Three-index conditions on a few orbitals: nitric acid (HNO₃), (8e, 7o)

The model geometry is planar Cs, with these bond lengths in Å: N–O1 1.38; N–O2 1.19; N–O3 1.20; O1–H 0.97. Angles: O2–N–O1 114°, O3–N–O1 116°, H–O1–N 104°. Dihedral: O2–N–O1–H 180°. H is the Coulomb Hamiltonian of 8 electrons in the 7 natural orbitals of a ¹A′ CASSCF/cc-pVDZ solution, with 12 inner orbitals (11 a′, 1 a″) kept full. This finite model is defined by its integrals in double precision, and its lower bounds say nothing about the continuum.

Orbitals (Cs labels; main atomic weights):
1 (a″): π(N–O2, N–O3); N 2p 53%, O2 2p 31%
2 (a′): σ(N–O3); O3 2p 45%, N 2s 22%, N 2p 21%
3 (a′): σ(N–O1); O1 2p 48%, N 2p 35%
4 (a″): nonbonding π; O3 2p 59%, O2 2p 39%
5 (a″): π*(N–O2, N–O3); N 2p 44%, O3 2p 26%
6 (a′): σ*(N–O1, N–O3); O1 2p 32%, N 2s 27%, N 2p 19%
7 (a′): σ*(N–O3); N 2p 40%, O3 2p 27%

The determinant Φ with occupations |2222000⟩ lies at −279.4667 hartree. E is H's lowest singlet eigenvalue, in millihartree (mEh) from there, and −E will be called the correlation energy. On which orbitals must T1 and T2′ be imposed to mend the DQG lower bound?

Energy bounds are rounded outwards (lower ones down, upper ones up). The gaps and percentages that follow come from the printed numbers.

⟨H⟩ is linear in the one- and two-electron density matrices (the moments), so its minimum under conditions that every state obeys is a lower bound, here certified in interval arithmetic. The minimizing moments are called the optimum. With annihilators a, occupations n = a†a and their total N, ⟨B†B⟩ ≥ 0 for any linear combination B of monomials aa (D), a†a† (Q) or a†a (G). For aaa (T1) or a†aa (T2), the three-electron terms cancel in ⟨B†B + BB†⟩ ≥ 0. T2′ is ⟨B†B + CC†⟩ ≥ 0, where C is of type a†aa and B adds single annihilators to it. The moments are spin-invariant, and obey the sum rules ⟨X(N − 8)⟩ = ⟨XS_z⟩ = 0 for X = 1 or a†a.

Full CI (254 ¹A′ functions) gives a state Ψ with the leading weights |2222000⟩ 0.927, |2220200⟩ 0.030, |2202020⟩ 0.0075, |0222200⟩ 0.0062, |2121101⟩ 0.0029, |1122110⟩ 0.0027 and occupations 1.979, 1.976, 1.966, 1.930, 0.091, 0.035, 0.024. Ψ proves E ≤ −123.976 and is numerically exact, so a lower bound's gap to that is its own slack. DQG gives E ≥ −132.21 in 0.1 s, a gap of 8.234 mEh, or 6.6% of the correlation energy.

Restricted to k orbitals, T1 and T2′ are matrices with one row for each operator, or k(2k² − k + 1) spin-adapted rows. The DQG optimum, with (uncertified) occupations 1.973, 1.973, 1.964, 1.925, 0.099, 0.039, 0.028, violates them by over 10⁻⁵ on 1 of the 21 pairs, 17 of the 35 triples and 33 of the 35 quadruples of orbitals. An eigenvalue is the least value of a condition's mean square over B with coefficients of norm 1. Each line below adds the conditions on one of the most violated sets to DQG, or on all sets of a size at once, as separate matrices.
orbitals | rows | lowest eigenvalue | E ≥ | DQG gap closed
{1,7} | 14 | −0.00041 | −132.21 | 0%
{1,4,5} | 48 | −0.0019 | −132.11 | 1.2%
{1,6,7} | 48 | −0.0017 | −132.18 | 0.4%
{2,3,7} | 48 | −0.0014 | −132.07 | 1.7%
{2,3,6,7} | 116 | −0.0034 | −130.94 | 15%
{1,4,6,7} | 116 | −0.0028 | −132.05 | 1.9%
{1,2,4,5} | 116 | −0.0027 | −131.95 | 3.2%
{3,4,6,7} | 116 | −0.0026 | −132.01 | 2.4%
all pairs | 294 | – | −132.21 | 0%
all triples | 1680 | – | −131.77 | 5.3%
all quadruples | 4060 | – | −130.48 | 21%

Now grow the best of those quadruples, 2 [σ(N–O3)], 3 [σ(N–O1)], 6 [σ*(N–O1, N–O3)] and 7 [σ*(N–O3)], by adding each time the orbital that exposes the lowest eigenvalue. The DQG optimum violates T1 on the set. For B = a₇↑a₆↑a₃↑ (braces are anticommutators), {B†, B} = n₃↑n₆↑n₇↑ + (1−n₃↑)(1−n₆↑)(1−n₇↑) = 1 − n₃↑ − n₆↑ − n₇↑ + n₃↑n₆↑ + n₃↑n₇↑ + n₆↑n₇↑ has the mean 0.0002 in Ψ, but −0.0011 in that optimum.
The DQG optimum violates T2′ on the set. Take B₁ = a†₂↓a₇↑a₃↑ and B₂ = a†₃↓a₇↑a₃↑.
rounded mean of | Ψ | DQG
{B₁†, B₁} = (1−n₂↓)n₃↑n₇↑ + n₂↓(1−n₃↑)(1−n₇↑) = n₂↓ − n₂↓n₃↑ − n₂↓n₇↑ + n₃↑n₇↑ | 0.0119 | 0.0105
{B₂†, B₂} = n₃↑(1−n₃↓)n₇↑ + (1−n₃↑)n₃↓(1−n₇↑) | 0.0027 | 0.0011
{B₁†, B₂} = −[n₃↑n₇↑ − (1−n₃↑)(1−n₇↑)]a†₃↓a₂↓ = (1 − n₃↑ − n₇↑)a†₃↓a₂↓ | 0.0044 | 0.0049
In the last column the cross term's size exceeds the Cauchy–Schwarz limit √(0.0105×0.0011) = 0.0034. For B = B₁ − 2B₂, ⟨B†B + BB†⟩ = 0.0105 + 4×0.0011 − 4×0.0049 = −0.0047, against 0.0051 in Ψ. With 116 rows on {2,3,6,7} (0.2 s), E ≥ −130.94: 15% of the DQG gap is closed.

Adding orbital 1, 4 or 5 would expose an eigenvalue of −0.0034, −0.0026 or −0.0019, so 1 [π(N–O2, N–O3)] is next. The previous optimum violates T1 on the enlarged set. Take B₁ = a₆↑a₂↑a₁↓, B₂ = a₆↑a₃↑a₁↓ and B₃ = a₇↑a₃↑a₁↓.
rounded mean of | Ψ | optimum
{B₁†, B₁} = n₁↓n₂↑n₆↑ + (1−n₁↓)(1−n₂↑)(1−n₆↑) = 1 − n₁↓ − n₂↑ − n₆↑ + n₁↓n₂↑ + n₁↓n₆↑ + n₂↑n₆↑ | 0.01187 | 0.01260
{B₂†, B₂} = n₁↓n₃↑n₆↑ + (1−n₁↓)(1−n₃↑)(1−n₆↑) | 0.00603 | 0.00594
{B₃†, B₃} = n₁↓n₃↑n₇↑ + (1−n₁↓)(1−n₃↑)(1−n₇↑) | 0.00520 | 0.00430
{B₁†, B₂} = [n₁↓n₆↑ − (1−n₁↓)(1−n₆↑)]a†₂↑a₃↑ = −(1 − n₁↓ − n₆↑)a†₂↑a₃↑ | 0.00428 | 0.00388
{B₁†, B₃} = [n₁↓ + (1−n₁↓)]a†₂↑a†₆↑a₇↑a₃↑ = a†₂↑a†₆↑a₇↑a₃↑ | −0.00105 | −0.00110
{B₂†, B₃} = [n₁↓n₃↑ − (1−n₁↓)(1−n₃↑)]a†₆↑a₇↑ = −(1 − n₁↓ − n₃↑)a†₆↑a₇↑ | 0.00389 | 0.00480
For B = B₁ − 2B₂ + 2B₃, the last column gives ⟨B†B + BB†⟩ = 0.01260 + 4×0.00594 + 4×0.00430 − 4×0.00388 − 4×0.00110 − 8×0.00480 = −0.00476, against 0.00435 in Ψ.
The previous optimum violates T2′ on the enlarged set. Take B₁ = n₁↑a₇↑, B₂ = n₁↓a₇↑ and B₃ = a†₁↓a₇↓a₁↑.
rounded mean of | Ψ | optimum
{B₁†, B₁} = n₁↑n₇↑ + n₁↑(1−n₇↑) = n₁↑ | 0.9893 | 0.9867
{B₂†, B₂} = n₁↓n₇↑ + n₁↓(1−n₇↑) | 0.9893 | 0.9867
{B₃†, B₃} = n₁↑(1−n₁↓)n₇↓ + (1−n₁↑)n₁↓(1−n₇↓) | 0.0035 | 0.0011
{B₁†, B₂} = n₁↑n₁↓n₇↑ + n₁↑n₁↓(1−n₇↑) = n₁↑n₁↓ | 0.9852 | 0.9838
{B₁†, B₃} = −a†₁↓a₇↓a₁↑a†₁↑a†₇↑a₁↑ = a†₁↓a†₇↑a₇↓a₁↑ | 0.0006 | 0.0018
{B₂†, B₃} = −a†₁↓a†₇↑a₁↓a†₁↓a₇↓a₁↑ = −a†₁↓a†₇↑a₇↓a₁↑ | −0.0006 | −0.0018
For B = B₁ − B₂ − 2B₃, the last column gives ⟨B†B + BB†⟩ = 0.9867 + 0.9867 + 4×0.0011 − 2×0.9838 − 4×0.0018 − 4×0.0018 = −0.0042, against 0.0174 in Ψ. With 230 rows on {1,2,3,6,7} (0.3 s), E ≥ −130.58: 20% of the DQG gap is closed.

Adding orbital 4 or 5 would expose an eigenvalue of −0.0048 or −0.0043, so 4 [nonbonding π] is next. The previous optimum violates T1 on the enlarged set. Take B₁ = a₆↑a₄↓a₂↑, B₂ = a₇↑a₄↓a₂↑ and B₃ = a₇↑a₄↓a₃↑.
rounded mean of | Ψ | optimum
{B₁†, B₁} = n₂↑n₄↓n₆↑ + (1−n₂↑)(1−n₄↓)(1−n₆↑) = 1 − n₂↑ − n₄↓ − n₆↑ + n₂↑n₄↓ + n₂↑n₆↑ + n₄↓n₆↑ | 0.01190 | 0.01153
{B₂†, B₂} = n₂↑n₄↓n₇↑ + (1−n₂↑)(1−n₄↓)(1−n₇↑) | 0.00635 | 0.00614
{B₃†, B₃} = n₃↑n₄↓n₇↑ + (1−n₃↑)(1−n₄↓)(1−n₇↑) | 0.00494 | 0.00519
{B₁†, B₂} = [n₂↑n₄↓ − (1−n₂↑)(1−n₄↓)]a†₆↑a₇↑ = −(1 − n₂↑ − n₄↓)a†₆↑a₇↑ | −0.00535 | −0.00691
{B₁†, B₃} = [n₄↓ + (1−n₄↓)]a†₂↑a†₆↑a₇↑a₃↑ = a†₂↑a†₆↑a₇↑a₃↑ | −0.00105 | −0.00109
{B₂†, B₃} = [n₄↓n₇↑ − (1−n₄↓)(1−n₇↑)]a†₂↑a₃↑ = −(1 − n₄↓ − n₇↑)a†₂↑a₃↑ | −0.00293 | −0.00315
For B = 2B₁ + 3B₂ + 2B₃, the last column gives ⟨B†B + BB†⟩ = 4×0.01153 + 9×0.00614 + 4×0.00519 − 12×0.00691 − 8×0.00109 − 12×0.00315 = −0.00730, against 0.01675 in Ψ.
The previous optimum violates T2′ on the enlarged set. Take B₁ = a†₄↓a₂↓a₁↑, B₂ = a†₁↓a₄↑a₂↓, B₃ = a†₁↓a₂↓a₁↑ and B₄ = a†₄↓a₄↑a₂↓.
rounded mean of | Ψ | optimum
{B₁†, B₁} = n₁↑n₂↓(1−n₄↓) + (1−n₁↑)(1−n₂↓)n₄↓ = n₄↓ + n₁↑n₂↓ − n₁↑n₄↓ − n₂↓n₄↓ | 0.03538 | 0.03676
{B₂†, B₂} = (1−n₁↓)n₂↓n₄↑ + n₁↓(1−n₂↓)(1−n₄↑) | 0.01170 | 0.01118
{B₃†, B₃} = n₁↑(1−n₁↓)n₂↓ + (1−n₁↑)n₁↓(1−n₂↓) | 0.00546 | 0.00443
{B₄†, B₄} = n₂↓n₄↑(1−n₄↓) + (1−n₂↓)(1−n₄↑)n₄↓ | 0.00472 | 0.00436
{B₁†, B₂} = [n₂↓ + (1−n₂↓)]a†₁↑a†₁↓a₄↓a₄↑ = a†₁↑a†₁↓a₄↓a₄↑ | 0.01383 | 0.01587
{B₁†, B₃} = −[n₁↑n₂↓ − (1−n₁↑)(1−n₂↓)]a†₁↓a₄↓ = (1 − n₁↑ − n₂↓)a†₁↓a₄↓ | −0.00024 | −0.00109
{B₁†, B₄} = −[n₂↓(1−n₄↓) − (1−n₂↓)n₄↓]a†₁↑a₄↑ = −(n₂↓ − n₄↓)a†₁↑a₄↑ | 0.00369 | 0.00279
{B₂†, B₃} = −[(1−n₁↓)n₂↓ − n₁↓(1−n₂↓)]a†₄↑a₁↑ = (n₁↓ − n₂↓)a†₄↑a₁↑ | 0.00270 | 0.00225
{B₂†, B₄} = −[n₂↓n₄↑ − (1−n₂↓)(1−n₄↑)]a†₄↓a₁↓ = (1 − n₂↓ − n₄↑)a†₄↓a₁↓ | −0.00122 | −0.00162
{B₃†, B₄} = −[n₂↓ + (1−n₂↓)]a†₁↑a†₄↓a₄↑a₁↓ = −a†₁↑a†₄↓a₄↑a₁↓ | 0.00040 | 0.00087
For B = 2B₁ − 4B₂ + 3B₃ − 3B₄, the last column gives ⟨B†B + BB†⟩ = 4×0.03676 + 16×0.01118 + 9×0.00443 + 9×0.00436 − 16×0.01587 − 12×0.00109 − 12×0.00279 − 24×0.00225 − 24×0.00162 − 18×0.00087 = −0.00399, against 0.05062 in Ψ. With 402 rows on {1,2,3,4,6,7} (0.7 s), E ≥ −129.30: 35% of the DQG gap is closed.

Orbital 5 [π*(N–O2, N–O3)] comes last. With 644 rows on {1,2,3,4,5,6,7} (1.8 s), E ≥ −124.404: 95% of the DQG gap is closed, and 0.428 mEh (0.35% of the correlation energy) is left.

Leaving one orbital out loses part of the full gain, from DQG to T1 and T2′ on all orbitals:
orbital | occupation in Ψ | E ≥ | share of the full gain lost
1 [π(N–O2, N–O3)] | 1.979 | −129.82 | 69%
2 [σ(N–O3)] | 1.976 | −129.86 | 70%
3 [σ(N–O1)] | 1.966 | −130.22 | 75%
4 [nonbonding π] | 1.930 | −127.88 | 45%
5 [π*(N–O2, N–O3)] | 0.091 | −129.30 | 63%
6 [σ*(N–O1, N–O3)] | 0.035 | −130.27 | 75%
7 [σ*(N–O3)] | 0.024 | −129.20 | 61%